Lehmann's bounds on two ¹A₁ levels of LiH₄⁵⁺ (trigonal bipyramid, R = 2.5 bohr)

Two electrons move in the continuum around fixed nuclei: Li and H(1) are the poles of a trigonal bipyramid with every edge R, and H(2), H(3) and H(4) go round its equator, where R = 2.5. In atomic units Ĥ = h₁ + h₂ + 1/r₁₂, with h = −∇²/2 − 3/r_Li − 1/r_H(1) − 1/r_H(2) − 1/r_H(3) − 1/r_H(4). Energies omit the nuclear repulsion, 6·1/2.5 + 3·3/2.5 + 3/4.082 ≈ 6.735. The point group is C3v, with Li at (0, 0, 1.46), H(1) at (0, 0, −2.62) and H(2) at (1.44, 0, −0.58) and the others placed by symmetry. In the sector ¹A₁ (totally symmetric), the levels are E₀ ≤ E₁ ≤ …, with each multiplet counted once. Enclose the lowest few together.

Energy bounds are rounded outwards (lower ones and ρ down, upper ones up), and certified gaps are rounded up. The height above E₀ and its percentage come from the printed bounds.

The states of h below −1.24 are counted by the eigenvalues above 1 of its Birman–Schwinger kernel. Expanding that in 1925 Sturmians, with a bound on the rest, shows that eigenvalue number 25 is at most 0.984, so there are only 24: 9×a₁ + 7×e + a₂. Gaussian orbitals |i⟩ approximate those, and 4×a₁ + 2×e more allow for correlation. Bounds on their residuals prove h ≥ Σ eᵢ|i⟩⟨i| − 1.24(1 − P), where P projects on all 32. These are the main ones used below, with their radius about the centre of charge, their mean inverse distance from each kind of centre (which shows where they sit) and their e:

orbital | √⟨r²⟩ | ⟨1/r_Li⟩ | ⟨1/r_H(1)⟩ | ⟨1/r_H(2)⟩ | e
1a₁ | 1.54 | 2.99 | 0.25 | 0.40 | −5.953
2a₁ | 1.49 | 0.59 | 0.42 | 0.67 | −3.285
3a₁ | 2.23 | 0.51 | 0.82 | 0.48 | −2.503
4a₁ | 2.6 | 0.79 | 0.22 | 0.34 | −2.255
5a₁ | 2.5 | 0.54 | 0.78 | 0.49 | −1.970
6a₁ | 2.8 | 0.44 | 0.33 | 0.43 | −1.821
7a₁ | 3.7 | 0.33 | 0.38 | 0.32 | −1.387

Without repulsion a configuration has its bare energy, the sum of its e. A state with an electron outside P is only known to lie above −5.953 − 1.24 = −7.193, a ceiling on every bound from these orbitals. Bazley's projection restores part of the repulsion: by Cauchy–Schwarz, 1/r₁₂ is at least the operator that is (Q r₁₂ Q)⁻¹ on a set Q of configurations and 0 elsewhere, so that replacement lowers every level.

Alone in Q, a configuration is lifted by 1/⟨r₁₂⟩, which is less than its true ⟨1/r₁₂⟩, while the others stay at their bare energies. The lowest few are:

sector | configuration | bare | ⟨r₁₂⟩ | bare + 1/⟨r₁₂⟩ | ⟨1/r₁₂⟩
¹A₁ | (1a₁)² | −5.953 − 5.953 = −11.906 | 0.7323 | −10.54 | 1.87
¹A₁ | 1a₁ 2a₁ | −5.953 − 3.285 = −9.238 | 2.170 | −8.78 | 0.589
¹A₁ | 1a₁ 3a₁ | −5.953 − 2.503 = −8.456 | 2.993 | −8.12 | 0.506
¹A₁ | 1a₁ 4a₁ | −5.953 − 2.255 = −8.208 | 1.799 | −7.65 | 0.773
¹A₁ | 1a₁ 5a₁ | −5.953 − 1.970 = −7.923 | 3.073 | −7.60 | 0.522
¹A₁ | 1a₁ 6a₁ | −5.953 − 1.821 = −7.774 | 2.907 | −7.43 | 0.438
¹A₁ | 1a₁ 7a₁ | −5.953 − 1.387 = −7.340 | 3.984 | −7.09 | 0.329

That projection supplies a ρ ≤ Eₙ. Take the lowest n Ritz functions ψ of K correlated Gaussians, with upper bounds λ and residuals r = (Ĥ − λ)ψ. If their matrix of (Ĥ − x)(Ĥ − ρ) has k negative eigenvalues, then at least k levels lie between x and ρ, so Eₙ₋ₖ > x. That is Lehmann's bound. Even with half its kinetic energy, h is certified to stay above −12.8. So with T the electrons' kinetic energy and any s > 0, Ĥ + c ≥ (T + s)/2 for c = 25.6 + s/2. Dividing the product by Ĥ + c gives a weighted bound, in which (ρ + c)μ takes the place of ‖r‖² when x is near λ, for a certified μ ≥ 2⟨r|(T + s)⁻¹|r⟩. For comparison, "one by one" estimates the gap from applying that to single functions from the top down, each taking as its ρ the better of the result for the level above and Bazley's bound on it.

¹A₁ has 13·14/2 (a₁⊗a₁) + 9·10/2 (e⊗e) + 1·2/2 (a₂⊗a₂) = 137 configurations. With Q made from the lowest orbitals:

orbitals | size of Q | E₀ ≥ | E₁ ≥ | E₂ ≥
1 | 1 | −10.541 | −9.238 | −8.456
2 | 3 | −10.530 | −8.768 | −8.456
4 | 4 | −10.529 | −8.766 | −8.456
5 | 7 | −10.520 | −8.750 | −8.208
8 | 13 | −10.500 | −8.748 | −8.075
12 | 27 | −10.483 | −8.738 | −8.058
19 | 49 | −10.479 | −8.737 | −8.054
24 | 74 | −10.474 | −8.736 | −8.054
28 | 103 | −10.454 | −8.732 | −8.048
32 | 137 | −10.344 | −8.724 | −8.040

Take n = 2, ρ = −8.04, s = 5 and c = 28.1. In brackets is each Ritz value's gap to its weighted lower bound, with both rounded outwards:

K | λ₀ | λ₁ | seconds
8 | −10.148 (1.401) | −8.648 (2.325) | 0.3
16 | −10.182 (0.216) | −8.692 (0.757) | 0.8
32 | −10.190 (0.037) | −8.704 (0.162) | 2.2
64 | −10.1923 (0.0026) | −8.707 (0.023) | 8.8
128 | −10.19246 (0.00034) | −8.7077 (0.0021) | 39
256 | −10.192473 (0.000044) | −8.70777 (0.00028) | 170

At K = 256, the certified gaps compare with the estimates from the matrix's diagonal alone:

level | ‖r‖²/(ρ − λ) | unweighted gap | μ(ρ + c)/(ρ − λ) | weighted gap | one by one
E₀ | 0.376/2.152473 ≈ 0.17 | 0.18 | 4.56×10⁻⁶·20.06/2.152473 ≈ 4.2×10⁻⁵ | 0.000044 | 6.0×10⁻⁵
E₁ | 0.334/0.66777 ≈ 0.50 | 0.51 | 8.74×10⁻⁶·20.06/0.66777 ≈ 0.00026 | 0.00028 | 0.00026

level | leading configurations (uncertified) | best enclosure | height above E₀
E₀ | (1a₁)² 96% | [−10.192517, −10.192473] | —
E₁ | 1a₁ 2a₁ 92%, 1a₁ 3a₁ 6% | [−8.70805, −8.70777] | [1.484423, 1.484747] (±0.011%)